Density-matrix bounds for HBeBe as the Be1–Be2 bond stretches, (3e, 7o)

The model geometry is linear, with these bond lengths in Å: Be1–Be2 2.16; Be2–H 1.35. From there Be1–Be2 is set to r = 1.8, 2.16, 2.6, 3.1, 3.7, 4.3 and 5.4 Å, the pieces moving rigidly. At each point H is the Coulomb Hamiltonian of 3 electrons in the 7 natural orbitals of a ²A₁ CASSCF/6-31G solution, with 3 inner orbitals (3 a₁) kept full. This finite model is defined by its integrals in double precision, and its lower bounds say nothing about the continuum.

Orbitals at 2.16 Å (C2v labels; main atomic weights):
1 (a₁): σ(Be1–Be2); Be1 2s 51%, Be2 2s 30%
2 (a₁): σ on Be1; Be1 2s 41%, Be1 2p 39%
3 (b₁), 4 (b₂): π(Be1–Be2); Be1 2p 85%, Be2 2p 14%
5 (a₁): σ*(Be1–Be2); Be1 2p 52%, Be2 2p 18%
6 (b₁), 7 (b₂): π*(Be1–Be2); Be2 2p 85%, Be1 2p 14%

E(r) is H's lowest doublet eigenvalue, in millihartree (mEh) from −29.753 hartree. The correlation energy will mean its depth below Φ, the high-spin determinant of these orbitals with most weight in that state. How do the lower bounds hold up along this path, and what do they prove about its shape?

Energy bounds are rounded outwards (lower ones down, upper ones up). The gaps and percentages that follow come from the printed numbers, and are rounded up where marked ≤.

⟨H⟩ is linear in the one- and two-electron density matrices (the moments), so its minimum under conditions that every state obeys is a lower bound, here certified in interval arithmetic. The minimizing moments are called the optimum. With annihilators a, occupations n = a†a and their total N, ⟨B†B⟩ ≥ 0 for any linear combination B of monomials aa (D), a†a† (Q) or a†a (G). For aaa (T1) or a†aa (T2), the three-electron terms cancel in ⟨B†B + BB†⟩ ≥ 0. With S_z = S = 1/2, the sum rules are ⟨X(N↑ − 2)⟩ = ⟨X(N↓ − 1)⟩ = ⟨XS₊⟩ = 0 for X = 1 or a†a.

Full CI gives the trial state Ψ (²A₁), which is numerically exact, so the gaps below are the lower bounds' own slack.
r | natural occupations | weight of Φ | correlation energy | E ≤
1.8 Å | 1.92 0.99 0.04 0.04 0.01 0.01 0.01 | 0.95 | 26.6 | −5.062
2.16 Å | 1.92 0.98 0.03 0.03 0.02 0.01 0.01 | 0.95 | 27.4 | −27.641
2.6 Å | 1.89 0.98 0.04 0.04 0.04 0.00 0.00 | 0.92 | 37.4 | −17.390
3.1 Å | 1.82 0.98 0.07 0.06 0.06 0.00 0.00 | 0.88 | 51.1 | −3.600
3.7 Å | 1.80 1.00 0.07 0.07 0.06 0.00 0.00 | 0.89 | 46.5 | −0.524
4.3 Å | 1.80 1.00 0.07 0.07 0.06 0.00 0.00 | 0.90 | 45.5 | −1.318
5.4 Å | 1.80 1.00 0.07 0.07 0.07 0.00 0.00 | 0.90 | 45.4 | −1.673

Lower bounds, with each gap as a share of the correlation energy:
r | DQ | DQG | DQG+T1 | DQG+T1+T2
1.8 Å | −22.84 (67%) | −5.259 (0.74%) | −5.258 (0.74%) | −5.063 (≤ 0.0038%)
2.16 Å | −42.77 (55%) | −27.844 (0.74%) | −27.844 (0.74%) | −27.642 (≤ 0.0037%)
2.6 Å | −32.76 (41%) | −17.634 (0.65%) | −17.632 (0.65%) | −17.391 (≤ 0.0027%)
3.1 Å | −16.74 (26%) | −3.784 (0.36%) | −3.783 (0.36%) | −3.601 (≤ 0.0020%)
3.7 Å | −7.52 (15%) | −0.593 (0.15%) | −0.593 (0.15%) | −0.525 (≤ 0.0022%)
4.3 Å | −5.49 (9.2%) | −1.340 (0.048%) | −1.340 (0.048%) | −1.319 (≤ 0.0022%)
5.4 Å | −4.51 (6.2%) | −1.679 (0.013%) | −1.679 (0.013%) | −1.674 (≤ 0.0023%)
mean seconds | 0.3 | 0.5 | 1.0 | 5.4

Next is the DQG optimum, uncertified. An eigenvalue is the least value of a condition's mean square over B with coefficients of norm 1 (– if above −10⁻⁵).
r | DQG gap | largest difference from Ψ's occupations | T1 eigenvalue | T2 eigenvalue | gap closed by T1
1.8 Å | 0.197 | 0.0019 | −0.00020 | −0.0014 | 0.5%
2.16 Å | 0.203 | 0.0019 | −0.00010 | −0.0015 | 0%
2.6 Å | 0.244 | 0.0023 | −0.00019 | −0.0019 | 0.8%
3.1 Å | 0.184 | 0.0017 | −0.00010 | −0.0015 | 0.5%
3.7 Å | 0.069 | 0.0007 | – | −0.00044 | 0%
4.3 Å | 0.022 | 0.0002 | – | −0.00013 | 0%
5.4 Å | 0.006 | < 0.0001 | – | −0.00002 | 0%

At 2.16 Å, Ψ has the leading weights |2100000⟩ 0.950, |0120000⟩ 0.010, |0102000⟩ 0.010 (digits are occupations of that point's natural orbitals, in order). The DQG optimum violates T2, for example on orbitals 1 [σ(Be1–Be2)], 2 [σ on Be1] and 5 [σ*(Be1–Be2)]. Take B₁ = a†₅↓a₅↑a₁↑ and B₂ = a†₂↓a₅↑a₁↑ (braces are anticommutators).
rounded mean of | Ψ | DQG
{B₁†, B₁} = n₁↑n₅↑(1−n₅↓) + (1−n₁↑)(1−n₅↑)n₅↓ = n₅↓ + n₁↑n₅↑ − n₁↑n₅↓ − n₅↑n₅↓ | 0.00345 | 0.00310
{B₂†, B₂} = n₁↑(1−n₂↓)n₅↑ + (1−n₁↑)n₂↓(1−n₅↑) | 0.00092 | 0.00056
{B₁†, B₂} = −[n₁↑n₅↑ − (1−n₁↑)(1−n₅↑)]a†₂↓a₅↓ = (1 − n₁↑ − n₅↑)a†₂↓a₅↓ | 0.00172 | 0.00173
In the last column the cross term's size exceeds the Cauchy–Schwarz limit √(0.00310×0.00056) = 0.00132. For B = B₁ − 2B₂, ⟨B†B + BB†⟩ = 0.00310 + 4×0.00056 − 4×0.00173 = −0.00158, against 0.00025 in Ψ. Alone, this 2×2 block gives E ≥ −27.836, closing 3.9% of the gap.

At 2.6 Å, where the DQG gap is largest in mEh, Ψ has the leading weights |2100000⟩ 0.922, |1110000⟩ 0.022, |0102000⟩ 0.011. The DQG optimum violates T2, for example on orbitals 4 [Be1 2pπ] and 6 [Be2 2pπ]. For B = a†₄↓a₆↑a₄↑, {B†, B} = n₄↑(1−n₄↓)n₆↑ + (1−n₄↑)n₄↓(1−n₆↑) = n₄↓ − n₄↑n₄↓ + n₄↑n₆↑ − n₄↓n₆↑ has the mean 0.0002 in Ψ, but −0.0003 in that optimum. Alone, this inequality gains next to nothing.

One point's lower bound and another's upper bound enclose E(5.4 Å) − E(2.16 Å), which the trial energies put at 25.968.
conditions | at least | at most | width over that
DQG | −1.679 − (−27.641) = 25.962 | −1.673 − (−27.844) = 26.171 | 0.80%
DQG+T1 | −1.679 − (−27.641) = 25.962 | −1.673 − (−27.844) = 26.171 | 0.80%
DQG+T1+T2 | −1.674 − (−27.641) = 25.967 | −1.673 − (−27.642) = 25.969 | 0.0077%
DQG proves that 2.16 Å is the lowest of these points in this orbital space, whereas DQ cannot rule out 2.6 Å.